Delsarte–Yudin bounds for 230 particles on the sphere S⁷ with the Riesz repulsion 1/r⁴

N = 230 classical particles lie on the unit sphere in ℝ⁸, and r is the chord between two. The energy E sums 1/r⁴ over all 26335 pairs, and E₀ is its minimum.

Bounds are rounded outwards (lower ones down, upper ones up). Gaps come from the printed bounds, and shares of the gap are rounded so that they add up.

With t = x·y = 1 − r²/2, a pair has f(t) = 1/(2 − 2t)². The zonal polynomials of S⁷ are P₁ = t, P₂ = (8t² − 1)/7, P₃ = (10t³ − 3t)/7, P₄ = (40t⁴ − 20t² + 1)/21, P₅ = (56t⁵ − 40t³ + 5t)/21, P₆ = (896t⁶ − 840t⁴ + 180t² − 5)/231, P₇ = (192t⁷ − 224t⁵ + 70t³ − 5t)/33, … By the addition theorem, each structure factor S_k = 1 + (1/115) Σ_pairs P_k(t) is a sum of squares. For h = Σ c_k P_k,
E = 26450 c₀ − 115 h(1) + Σ_pairs (f − h) + 115 Σ_(k≥1) c_k S_k,
so E₀ ≥ 26450 c₀ − 115 h(1) if h ≤ f and c₁, c₂, … ≥ 0.

Where should h touch f? The uniform moments are ⟨t^j⟩ = 0, 1/8, 0, 3/80, 0, 1/64, 0, … If S₁ to S_m vanished, a particle's 229 partners would have Σ t^j = 230⟨t^j⟩ − 1 = −1, 111/4, −1, 61/8, −1, 83/32, −1, … up to j = m. Rule m, the Gauss or Radau quadrature for these sums, puts w partners at each root t of a polynomial. As f's derivatives are nonnegative, its Hermite interpolant there is an h ≤ f. Each has c_k ≥ 0, and proves E₀ ≥ 115 Σ w f. The last column is the rule's own 1 + Σ w P_(m+1)(t), which no real configuration can make negative. All entries are calculated from the unrounded t and w.
m | polynomial | t (w) | f(t) | lower bound | S_(m+1)
1 | 229t + 1 | −0.004 (229) | 0.2478 | 6526 | −32
2 | (t + 1)(912t − 107) | −1 (24.94), 0.117 (204.06) | 0.06250, 0.3209 | 7709 | −34
3 | 884t² + 28t − 107 | −0.364 (110.73), 0.332 (118.27) | 0.1344, 0.5610 | 9340 | −8.1
4 | (t + 1)(1070t² − 158t − 107) | −1 (4.77), −0.251 (131.8), 0.399 (92.43) | 0.06250, 0.1598, 0.6911 | 9802 | −7.9
5 | 930t³ + 140t² − 251t − 14 | −0.575 (40.49), −0.055 (127.45), 0.479 (61.07) | 0.1008, 0.2247, 0.9203 | 10226.2 | −1.6
6 | (t + 1)(632t³ + 10t² − 158t − 1) | −1 (0.92), −0.505 (52.47), −0.006 (120.76), 0.495 (54.85) | 0.06250, 0.1104, 0.2469, 0.9816 | 10292.7 | 0.28
At m = 7, 296t⁴ + 336t³ − 64t² − 84t − 1 has a root outside (−1, 1). Rule 6 has S₈ = 4.8, S₉ = −0.091, S₁₀ = 0.0038, S₁₁ = 0.18, S₁₂ = 2.5.

For an explicit h of degree 6, round the nodes to −1, −0.5, −0.5, 0, 0, 0.5, 0.5 (doubled where h is tangent). Calculated unrounded and shown to 5 decimals, f's divided differences are
order 0: 0.0625, 0.11111, 0.11111, 0.25, 0.25, 1, 1
order 1: 0.09722, 0.14815, 0.27778, 0.5, 1.5, 4
order 2: 0.10185, 0.25926, 0.44444, 2, 5
order 3: 0.15741, 0.37037, 1.55556, 6
order 4: 0.21296, 1.18519, 4.44444
order 5: 0.64815, 3.25926
order 6: 1.74074
h = 0.0625 + 0.09722(t + 1) + 0.10185(t + 1)(t + 0.5) + 0.15741(t + 1)(t + 0.5)² + 0.21296(t + 1)(t + 0.5)²t + 0.64815(t + 1)(t + 0.5)²t² + 1.74074(t + 1)(t + 0.5)²t²(t − 0.5)
= 0.25 + 0.5t + 0.62731t² + 0.74074t³ + 1.94444t⁴ + 3.25926t⁵ + 1.74074t⁶
= 0.42853 + 1.12963 P₁ + 1.80758 P₂ + 2.14815 P₃ + 1.8776 P₄ + 1.22222 P₅ + 0.44878 P₆.
Here f − h = (t + 1)(t + 0.5)²t²(t − 0.5)² f⁽⁷⁾(ξ)/5040 ≥ 0, h(1) = 9.0625 and E₀ ≥ 10292.

Rule 6 violates S₉ ≥ 0. Linear programs go further, with h ≤ f proved in interval arithmetic.
degree | k > 6 held at S_k ≈ 0 | nearest shells t (w) with w ≥ 0.01, uncertified | lower bound | next S_k ≤ −0.002 (k ≤ 22) | seconds
9 | 9 | −0.504 (52.58), −0.006 (120.65), 0.495 (54.8) | 10293.0 | S₁₀ = −0.094 | 0.04
10 | 9, 10 | −0.495 (50.34), −0.005 (120.25), 0.496 (54.72) | 10293.6 | – | 0.05

The best of 383 numerical descents has, numerically, 19 kinds of site, with t from −0.999 to 0.635. Its verified energy gives 10293.6 ≤ E₀ ≤ 10311.2. Random positions average 13168, so the correlation energy (the amount that the upper bound saves) is 2857. Relative to the correlation energy, the gap is 132% at degree 1, 91% at 2, 34% at 3, 18% at 4, 3.0% at 5, 0.65% at 6, 0.64% at 9 and 0.62% at 10.

Of the remaining gap of 17.6, Σ (f − h) supplies 24.5% (all shares are uncertified, and from unrounded values). Here the trial's pairs are assigned to the relaxed optimum's nearest shell in t:
r | partners, relaxed | partners, trial | share of gap
1.004 | 54.7 | 54.03 | 18.7%
1.418 | 120 | 120.33 | 4.9%
1.729 | 50.3 | 53.57 | 0.3%
1.800 | 2.82 | 0.12 | under 0.1%
2.000 | 0.88 | 0.95 | 0.6%
The S_k supply 75.5%. Forbidding P_k at degree 10 adds the last column to the relative gap. A 0 means zero within the solvers' tolerance.
k | c_k | relaxed S_k | trial S_k | share of gap | loss
1 | 1.11 | 0 | 0.00019 | 0.1% | 244%
2 | 1.77 | 0 | 0.0028 | 3.2% | 118%
3 | 2.06 | 0 | 0.0047 | 6.4% | 77%
4 | 1.77 | 0 | 0.010 | 12.0% | 29%
5 | 1.08 | 0 | 0.036 | 25.5% | 14%
6 | 0.357 | 0 | 0.094 | 22.2% | 1.6%
7 | 0 | 0.32 | 0.16 | 0% | 0
8 | 0 | 4.7 | 4.7 | 0% | 0
9 | 0.0929 | 0 | 0.043 | 2.6% | 0.033%
10 | 0.0808 | 0 | 0.066 | 3.5% | 0.020%

No slack term can exceed the gap, so a ground state has every r ≥ 0.45 (by interval bounds on the last f − h; the trial's least is 0.855) and S₁ ≤ 17.6/(115c₁) ≤ 0.14, or |Σx| ≤ 5.7.